Two-sided bounds for a Dirac particle in the cut-off Coulomb potential

In the continuum in two dimensions (ħ = c = 1, unit mass), the radial Dirac equations are G′ + κG/r = (1 + E − V)F and F′ − κF/r = (1 − E + V)G, with V = −1.2/(r + 3). Bound the lowest level above −1 for κ = −1/2, κ = −3/2 and κ = 1/2. Errors are relative to the binding energy 1 − E.

Bounds are rounded outwards (lower ones down, upper ones up). Errors come from the printed numbers.

Eliminating F shows that Q = ∫[(G′ + κG/r)²/(1 + E − V) + (1 − E + V)G²] dr vanishes on an eigenfunction. Its denominator is positive for E > −1, as V ≤ 0. Completing the square with any guess y(r) for −F/G gives Q ≥ ∫(1 + y²)(L − E)G² dr, where L = V + (1 − y² + y′ − 2κy/r)/(1 + y²). So E ≥ inf L. Since Q falls as E rises, any G with Q < 0 at a trial energy under 1 puts a level below it (Talman's minimax). Averages are taken in G². From a simple start, and with coefficients from convex optimization, each step adds the term that does best and can be rounded and proved in interval arithmetic, with near ties going to the shorter formula. A few of the others, picked by rank, are compared with it, using unrounded and uncertified optima. The tables give L at a few radii, the lower bound's error, and the time to round and prove it. Errors are measured from the middle of a validated node count's interval.

Take κ = −1/2.
1. With y = 0.15, L = V + (0.9775 + 0.15/r)/1.0225 ≥ 0.786, tightest at r ≈ 1.6.
2. Adding e^(−0.5r) removes 93% of the error. That gain would be 96% as large with r/(2 + r) and 47% with r/(1 + r²). With y = 0.2 − 0.195e^(−0.5r), y′ + y/r = 0.2/r + 0.0975(r − 2)e^(−0.5r)/r and L ≥ 0.8241, tightest at r ≈ 0.43 and 3.2.
3. Adding e^(−0.1r) removes 42% of the error. That gain would be 99% as large with r/(5 + r) and 21% with r/(4 + r²). With y = 0.27 − 0.154e^(−0.5r) − 0.101e^(−0.1r), y′ + y/r = 0.27/r + 0.077(r − 2)e^(−0.5r)/r + 0.0101(r − 10)e^(−0.1r)/r and L ≥ 0.8253, tightest at r ≈ 0.85 and 4.1.
4. Adding r e^(−r) removes 95% of the error. That gain would be 95% as large with 1/(2 + r) and 41% with 1/(10 + r). With y = 0.28648 − 0.157e^(−0.5r) − 0.1289e^(−0.1r) + 0.01987r e^(−r), y′ + y/r = 0.28648/r + 0.0785(r − 2)e^(−0.5r)/r + 0.01289(r − 10)e^(−0.1r)/r + 0.01987(2 − r)e^(−r) and L ≥ 0.826862, tightest at r ≈ 2.0 and 23.
A node count gives 0.8269368 < E < 0.8269369.
step | L(0.3) | L(1.2) | L(2.6) | L(4.8) | L(8) | error | time
1 | 1.081 | 0.793 | 0.798 | 0.833 | 0.865 | 24% | 20 ms
2 | 0.8252 | 0.8270 | 0.8248 | 0.8271 | 0.8420 | 1.6% | 80 ms
3 | 0.8405 | 0.8260 | 0.8262 | 0.8256 | 0.8292 | 0.95% | 0.1 s
4 | 0.826929 | 0.826907 | 0.826868 | 0.826912 | 0.827618 | 0.043% | 0.4 s
G = √r e^(−0.3r) has ⟨V⟩ ≈ −0.212627 and ⟨0.3²/(1.8315 − V)⟩ ≈ 0.044077, whose sum is below −0.1685, so E ≤ 0.8315 (2.6%). G = √r e^(−0.463√(r² + 9)) has ⟨V⟩ ≈ −0.21881169 and ⟨(0.463r/√(9 + r²))²/(1.827029 − V)⟩ ≈ 0.04584009, whose sum is below −0.172971, so E ≤ 0.827029 (0.053%). The Schrödinger equation gives about 0.827229, rest mass included, which these bounds exclude even without the node count.

Take κ = −3/2. As V ≥ −1.2/r, E ≥ √(1 − (1.2/1.5)²) ≥ 0.600 (317%).
1. With y = 0.15, L = V + (0.9775 + 0.45/r)/1.0225 ≥ 0.8937, tightest at r ≈ 4.6.
2. Adding r/√(25 + r²) removes 91% of the error. That gain would be 99.7% as large with e^(−0.2r). With y = 0.04 + 0.142r/√(25 + r²), y′ + 3y/r = 0.12/r + 0.142(100 + 3r²)/(25 + r²)^(3/2) and L ≥ 0.90328, tightest at r ≈ 2.1 and 6.8.
3. Adding r/(5 + r) removes 58% of the error. That gain would be 85% as large with r/√(400 + r²). With y = 0.039 + 0.06r/√(25 + r²) + 0.1191r/(5 + r), y′ + 3y/r = 0.117/r + 0.06(100 + 3r²)/(25 + r²)^(3/2) + 0.1191(20 + 3r)/(5 + r)² and L ≥ 0.9038, tightest at r ≈ 3.0 and 7.8.
A node count gives 0.9041715 < E < 0.9041716.
step | L(2) | L(3.5) | L(6) | L(9.3) | L(10) | error | time
1 | 0.9360 | 0.8971 | 0.8960 | 0.9058 | 0.9077 | 11% | 20 ms
2 | 0.90340 | 0.90428 | 0.90339 | 0.90416 | 0.90464 | 0.93% | 0.1 s
3 | 0.90524 | 0.90387 | 0.90389 | 0.90387 | 0.90393 | 0.39% | 0.2 s
G = r^(3/2) e^(−0.3r) has ⟨V⟩ ≈ −0.138819 and ⟨0.3²/(1.9053 − V)⟩ ≈ 0.044052, whose sum is below −0.0947, so E ≤ 0.9053 (1.2%). G = r^(3/2) e^(−0.371√(r² + 16)) has ⟨V⟩ ≈ −0.13993844 and ⟨(0.371r/√(16 + r²))²/(1.904203 − V)⟩ ≈ 0.04414132, whose sum is below −0.095797, so E ≤ 0.904203 (0.033%).

Take κ = 1/2.
1. With y = −0.87/r + 0.14, y′ − y/r = 1.74/r² − 0.14/r and L ≥ 0.8889, tightest at r ≈ 4.6.
2. Adding r/(2 + r) removes 96% of the error. That gain would be 96% as large with e^(−0.2r). With y = −0.78/r − 0.163 + 0.3796r/(2 + r), y′ − y/r = 1.56/r² + 0.163/r − 0.3796r/(2 + r)² and L ≥ 0.90142, tightest at r ≈ 1.8 and 6.5.
3. Adding r/√(100 + r²) removes 88% of the error. That gain would be 96% as large with r e^(−0.05r). With y = −0.85/r − 0.0746 + 0.249r/(2 + r) + 0.03994r/√(100 + r²), y′ − y/r = 1.7/r² + 0.0746/r − 0.249r/(2 + r)² − 0.03994r²/(100 + r²)^(3/2) and L ≥ 0.901879, tightest at r ≈ 1.1, 4.1 and 9.2.
A node count gives 0.9019399 < E < 0.9019400.
step | L(1) | L(3.3) | L(5.7) | L(9) | L(10) | error | time
1 | 1.0485 | 0.8950 | 0.8907 | 0.9022 | 0.9055 | 13% | 0.1 s
2 | 0.90856 | 0.90197 | 0.90146 | 0.90171 | 0.90191 | 0.53% | 0.2 s
3 | 0.901961 | 0.901907 | 0.901906 | 0.901880 | 0.901887 | 0.062% | 0.3 s
G = r^(3/2) e^(−0.31r) has ⟨V⟩ ≈ −0.1416231 and ⟨(2/r − 0.31)²/(1.90288 − V)⟩ ≈ 0.0444983, whose sum is below −0.09712, so E ≤ 0.90288 (0.96%). G = r^(3/2) e^(−0.358√(r² + 9)) has ⟨V⟩ ≈ −0.14244825 and ⟨(2/r − 0.358r/√(9 + r²))²/(1.901975 − V)⟩ ≈ 0.04442277, whose sum is below −0.098025, so E ≤ 0.901975 (0.036%).

Without the node counts, the best bounds above put E(−3/2) − E(−1/2) between 0.07677 and 0.07735, and E(1/2) − E(−3/2) between −0.00233 and −0.00182, which fixes the sign of this spin–orbit splitting.